Grand potential of free fermions on a three-dimensional net with coordination 4, 5 and 6 at T = 1/2

The infinite net has sites A, B, C and D in each cell (r₁,r₂,r₃). The bonds are A–B, A–B(−1,1,0), A–C(0,1,0), A–C(0,1,−1), A–D, A–D(0,0,−1), B–C, B–D(1,0,0), C–D, C–D(1,−1,0) and their translates, where a bare letter means cell 0. Spinless fermions hop with the one-particle matrix h, whose elements are −1 on every bond, with site energies −1 on A, C, D and 1 on B measured from the chemical potential. With Boltzmann's constant 1, bound W = −1/4 − T ln 2 − Ω, where Ω is the grand potential per site.

Bounds are rounded outwards (lower ones down, upper ones up), and the gaps between them come from the printed numbers.

Over h's eigenvalues ε, Ω = ⟨ε⟩/2 − T⟨ln 2cosh(ε/2T)⟩. So W is the mean of g(x) = (1/2) ln cosh(√x) over the spectrum of x = h². As a sum of T ln(1 + x/ν²) over Matsubara frequencies ν, g has derivatives of alternating sign. The absolute entries of h map the site weights (4, 3, 4, 4) to (26, 19, 23, 23), at most 13/2 times as much, so x ≤ 169/4.

Summing the squares in a row of hᵏ gives the diagonal of h²ᵏ.
At A, h²: 7×1² = 7; h⁴: 7² + 10×2² + 10×1² = 99; h⁶: 2×16² + 15² + 2×14² + 2×12² + 2×6² + 10×4² + 8×3² + 18×2² + 12×1² = 1805; h⁸: 99² + 4×46² + 2×42² + 4×41² + 4×29² + 4×24² + 2×18² + 6×12² + 14×8² + 12×7² + 18×6² + 16×4² + 24×2² + 6×1² = 38187.
At B, h²: 5×1² = 5; h⁴: 5² + 4×2² + 10×1² = 51; h⁶: 2×12² + 2×11² + 5² + 2×4² + 10×3² + 8×2² + 30×1² = 739; h⁸: 51² + 4×35² + 2×24² + 6×20² + 2×18² + 4×12² + 2×10² + 2×8² + 4×7² + 8×6² + 4×5² + 20×4² + 34×2² + 6×1² = 13651.
At C and D, h²: 6×1² = 6; h⁴: 6² + 9×2² + 11×1² = 83; h⁶: 16² + 4×14² + 11² + 6² + 6×4² + 17×3² + 11×2² + 16×1² = 1506.

For k = 0, 1, …, the moments mₖ = ⟨xᵏ⟩ begin 1, 6, 79, 1389, 28891, 669696, 16705900, 438701794. The means of (169/4 − x)xᵏ begin 145/4, 349/2, 7795/4, 119177/4, 2203795/4, 11588756.

A Gauss, Radau or Lobatto rule replaces the spectrum by a few weighted nodes with the same moments up to order K, fixing none, one or both ends of x's range as nodes. The others are the roots of a polynomial that is orthogonal under the weight which vanishes at those ends. The rule integrates a Hermite interpolant of g, whose remainder has one sign, so rules with a node at 0 give lower bounds and the others upper bounds.
K = 1: Lobatto gives (145/169) g(0) + (24/169) g(169/4), so W ≥ 0.412.
   Gauss gives g(6), so W ≤ 0.882.
K = 2: Radau gives (43/79) g(0) + (36/79) g(79/6), so W ≥ 0.668.
   Radau gives 0.9683 g(698/145) + 0.03169 g(169/4) ≈ 0.733 + 0.092, so W ≤ 0.825.
K = 3: Lobatto gives 0.4882 g(0) + 0.5027 g(7795/698) + 0.009133 g(169/4) ≈ 0 + 0.6661 + 0.0265, so W ≥ 0.692.
   Gauss, from the roots of 43x² − 915x + 2093, gives 0.7888 g(2.607) + 0.2112 g(18.67) ≈ 0.379 + 0.383, so W ≤ 0.762.
K = 4: Radau, from the roots of 2093x² − 63615x + 353068, gives 0.38725 g(0) + 0.51625 g(7.306) + 0.096503 g(23.09) ≈ 0 + 0.520 + 0.198, so W ≥ 0.718.
   Radau, from the roots of 214357x² − 3946585x + 7474507, gives 0.7330 g(2.143) + 0.26377 g(16.27) + 0.0032645 g(169/4) ≈ 0.302 + 0.441 + 0.009, so W ≤ 0.752.
K = 5: Lobatto, from the roots of x² − 27.171x + 132.69, gives 0.3599 g(0) + 0.5090 g(6.383) + 0.1299 g(20.79) + 0.001189 g(169/4) ≈ 0 + 0.468 + 0.251 + 0.003, so W ≥ 0.722.
   Gauss, from the roots of 9115x³ − 351256x² + 3116795x − 3612281, gives 0.6071 g(1.360) + 0.3411 g(11.23) + 0.05178 g(25.95) ≈ 0.172 + 0.454 + 0.114, so W ≤ 0.740.

Gaps are relative to the last row's midpoint, W ≈ 0.732, and some odd K are skipped.
K | W ≥ | W ≤ | gap/W
6 | 0.7284 | 0.7369 | 1.2%
7 | 0.7294 | 0.7337 | 0.59%
8 | 0.7307 | 0.7331 | 0.33%
10 | 0.73135 | 0.73200 | 0.089%
12 | 0.73154 | 0.73174 | 0.027%
14 | 0.731603 | 0.731659 | 0.0077%
These rules and 14 exact moments took 0.6 s. The high-temperature series begins 3/2 − 79/24 + 463/30 − 491147/5040 ≈ −83.81, with growing terms. Over a range of T, K = 8 gives:
T | W ≥ | W ≤
2 | 0.334540 | 0.334541
1 | 0.540531 | 0.540568
1/2 | 0.7307 | 0.7331
1/4 | 0.853 | 0.870
1/8 | 0.917 | 0.953

The derivatives of ½√x tanh(√x/2T) and of √x alternate too. At K = 14, the first gives the energy −1.21560 ≤ ⟨H − μN⟩ ≤ −1.21513 per site, hence for the entropy s = (⟨H − μN⟩ − Ω)/T, 0.2251 ≤ s ≤ 0.2263. The second gives −1.275 ≤ Ω ≤ −1.250 at T = 0.